Bounds on ground-state correlations in the t–J model on the three-leg ladder at n = 2/3

Spin-½ electrons move on an infinite one-dimensional lattice with sites A, B and C in each cell, and the operators c are projected so that no site is doubly occupied. Each cell's bonds, with the far end's cell offset in brackets, are of three types:
  α (legs): A–A(1), C–C(1), with t = 1, J = 1
  β (legs): B–B(1), with t = 1, J = 1
  γ (rungs): A–B, B–C, with t = 1.5, J = 2.25
Coordination numbers are 3 for A and C, and 4 for B.

  H = Σ_bonds [−t T_ij + J(S_i·S_j − (1/4) n_i n_j)],

with T_ij = Σ_σ (c†_iσ c_jσ + h.c.), n_i = n_i↑ + n_i↓ and S_i the spin at i. There are n = 2/3 electrons per site, or 2 per cell, and e is the ground-state energy per site. What can be proved about ⟨S(B0)·S(B1)⟩ and ⟨T(A0,B0)⟩ and about other local means, in any ground state averaged over the translations and point symmetries of H? Sites are named by position, so B1 is site B of cell 1.

Bounds and proved ranges are rounded outwards (lower ends down, upper ends up), and a tiny safety margin can shift even round values. Percentages and ratios come from the printed numbers.

Averaging also over spin rotations changes none of the means bounded here. The state's expectation values (moments) have the given density, and obey four more kinds of constraint. Minimizing and maximizing a mean over all symmetric moments that do so is a semidefinite program, whose dual certifies the range.

Positivity: ⟨O†O⟩ ≥ 0 for every O on one bond, and for all linear combinations of the following. Operators are taken from windows: those of radius 0 to 6, counted in bonds, around the site A0 hold 1, 4, 9, 15, 21, 27 and 33 sites. The largest supplies c_i. That of radius 2 supplies S_i; n_i; c†_i c_j; c_i c_j; ñ_i c_j; S_i c_j; S_i S_j. Here a pair i, j is a bond; ñ_i = n_i − 2/3. Adjoints and all spin components are included. These involve 687 moments and give e ≥ −1.600.

Energy: a ground state lies below every trial state. Uncorrelated sites, filled at random, have energy −5/18. A Fermi sea with one fixed spin direction on each site in a doubled cell (a net spin of 0.17 per site, densities that differ by up to 0.48 on equivalent sites) gives e ≤ −1.031. Matrix-product states of bond dimension 16, 40 and 100 give e ≤ −1.404, −1.431 and −1.442. So the moments' energy is held below −1.442.

Stationarity: ⟨[H, O]⟩ = 0 for every number-conserving O. A search among O of low degree gave seven independent equations with no new moments. An example follows. We write S_ij = ½ c†_i σ c_j + h.c. (σ being the Pauli matrices).
O = Σ_σ c†_iσ c_jσ − h.c., with i = B0, j = A0, gives after merging equivalent terms
  −3⟨n(A0)⟩ + 3⟨n(B0)⟩ − 1.5⟨T(A0,C0)⟩ − 0.5625⟨n(A0) T(B0,C0)⟩ + 0.75⟨n(B0) T(A0,C0)⟩ + 2.25⟨S(A0)·S(B0,C0)⟩ − 3⟨S(B0)·S(A0,C0)⟩ − ⟨n(A0) T(B0,A1)⟩ + 0.5⟨n(A1) T(A0,B0)⟩ + 4⟨S(A0)·S(B0,A1)⟩ − 2⟨S(A1)·S(A0,B0)⟩ + ⟨n(B0) T(A0,B1)⟩ − 0.5⟨n(B1) T(A0,B0)⟩ − 4⟨S(B0)·S(A0,B1)⟩ + 2⟨S(B1)·S(A0,B0)⟩ = 0.
Without stationarity, the moments found at the lowest and highest ⟨S(B0)·S(B1)⟩ make it 0.76 and 0.57.

Stability: the state is a ground state of H − μN for some chemical potential μ, so ⟨O†[H − μN, O]⟩ ≥ 0. This is imposed for linear combinations of one-site operators from the window of radius 2. Since μ is unknown, they have to conserve N. For Hermitian O it is the sum rule ⟨[O, [H, O]]⟩ ≥ 0:
  O = n(B0) gives 3⟨T(A0,B0)⟩ + 2⟨T(B0,B1)⟩ ≥ 0;
  O = Sᶻ(B0) gives 0.75⟨T(A0,B0)⟩ − 3⟨S(A0)·S(B0)⟩ + 0.5⟨T(B0,B1)⟩ − (4/3)⟨S(B0)·S(B1)⟩ ≥ 0.

The table has the proved ranges as constraints are added, and then as some are weakened again.
constraints | ⟨S(B0)·S(B1)⟩ | ⟨T(A0,B0)⟩ | seconds
single bonds and energy | −0.750 to 0.250 | −0.327 to 0.708 | <0.1
positivity and energy | −0.382 to 0.159 | 0.054 to 0.685 | 3
+ stationarity | −0.366 to 0.149 | 0.055 to 0.669 | 3
+ stability | −0.366 to 0.149 | 0.055 to 0.669 | 3
all four, with the mean-field ceiling −1.031 | −0.484 to 0.230 | −0.069 to 0.708 | 3
no energy ceiling | −0.501 to 0.230 | −0.069 to 0.708 | 2
no energy ceiling and no stability | −0.501 to 0.250 | −0.708 to 0.708 | 2
For ⟨S(B0)·S(B1)⟩, stationarity narrows the range by 4.8%. With no ceiling it is 1.4 times as wide. For ⟨T(A0,B0)⟩, stationarity narrows the range by 2.7%. With no ceiling it is 1.3 times as wide, and there stability cuts 45% of the range.

With all constraints, the proved ranges are these, beside uncertified values.
mean | bonds apart | proved range | best trial state | mean field
⟨n(A0)⟩ | 0 | 0.541 to 0.754 | 0.662 | 0.574
⟨n(B0)⟩ | 0 | 0.493 to 0.917 | 0.675 | 0.853
⟨T(A0,B0)⟩ | 1 | 0.055 to 0.669 | 0.463 | 0.296
⟨T(A0,A1)⟩ | 1 | 0.043 to 0.657 | 0.335 | 0.468
⟨T(B0,B1)⟩ | 1 | −0.192 to 0.650 | 0.271 | 0.000
⟨T(B0,B2)⟩ | 2 | −0.605 to 0.574 | −0.094 | 0.039
⟨S(B0)·S(B1)⟩ | 1 | −0.366 to 0.149 | −0.051 | −0.176
⟨S(A0)·S(B0)⟩ | 1 | −0.332 to −0.043 | −0.209 | −0.084
⟨S(A0)·S(A1)⟩ | 1 | −0.296 to 0.075 | −0.116 | 0.054
⟨S(A0)·S(B1)⟩ | 2 | −0.239 to 0.220 | 0.002 | 0.030
⟨S(B0)·S(B2)⟩ | 2 | −0.484 to 0.250 | −0.007 | 0.187
⟨S(A0)·S(C0)⟩ | 2 | −0.344 to 0.250 | −0.035 | 0.095
⟨n(A0) n(B0)⟩ | 1 | 0.280 to 0.588 | 0.405 | 0.481
⟨n(B0) n(B1)⟩ | 1 | 0.121 to 0.855 | 0.434 | 0.706
⟨n(A0) n(A1)⟩ | 1 | 0.144 to 0.609 | 0.418 | 0.216
⟨n(A0) n(B1)⟩ | 2 | 0.282 to 0.591 | 0.437 | 0.450

The sign of the spin correlation is antiferromagnetic for ⟨S(A0)·S(B0)⟩, and left open for ⟨S(B0)·S(B1)⟩, ⟨S(A0)·S(A1)⟩, ⟨S(A0)·S(B1)⟩, ⟨S(B0)·S(B2)⟩ and ⟨S(A0)·S(C0)⟩. The ranges exclude none of the mean-field values. The energy itself is known to 14% of the 1.164 gained over the uncorrelated sites: −1.600 ≤ e ≤ −1.442.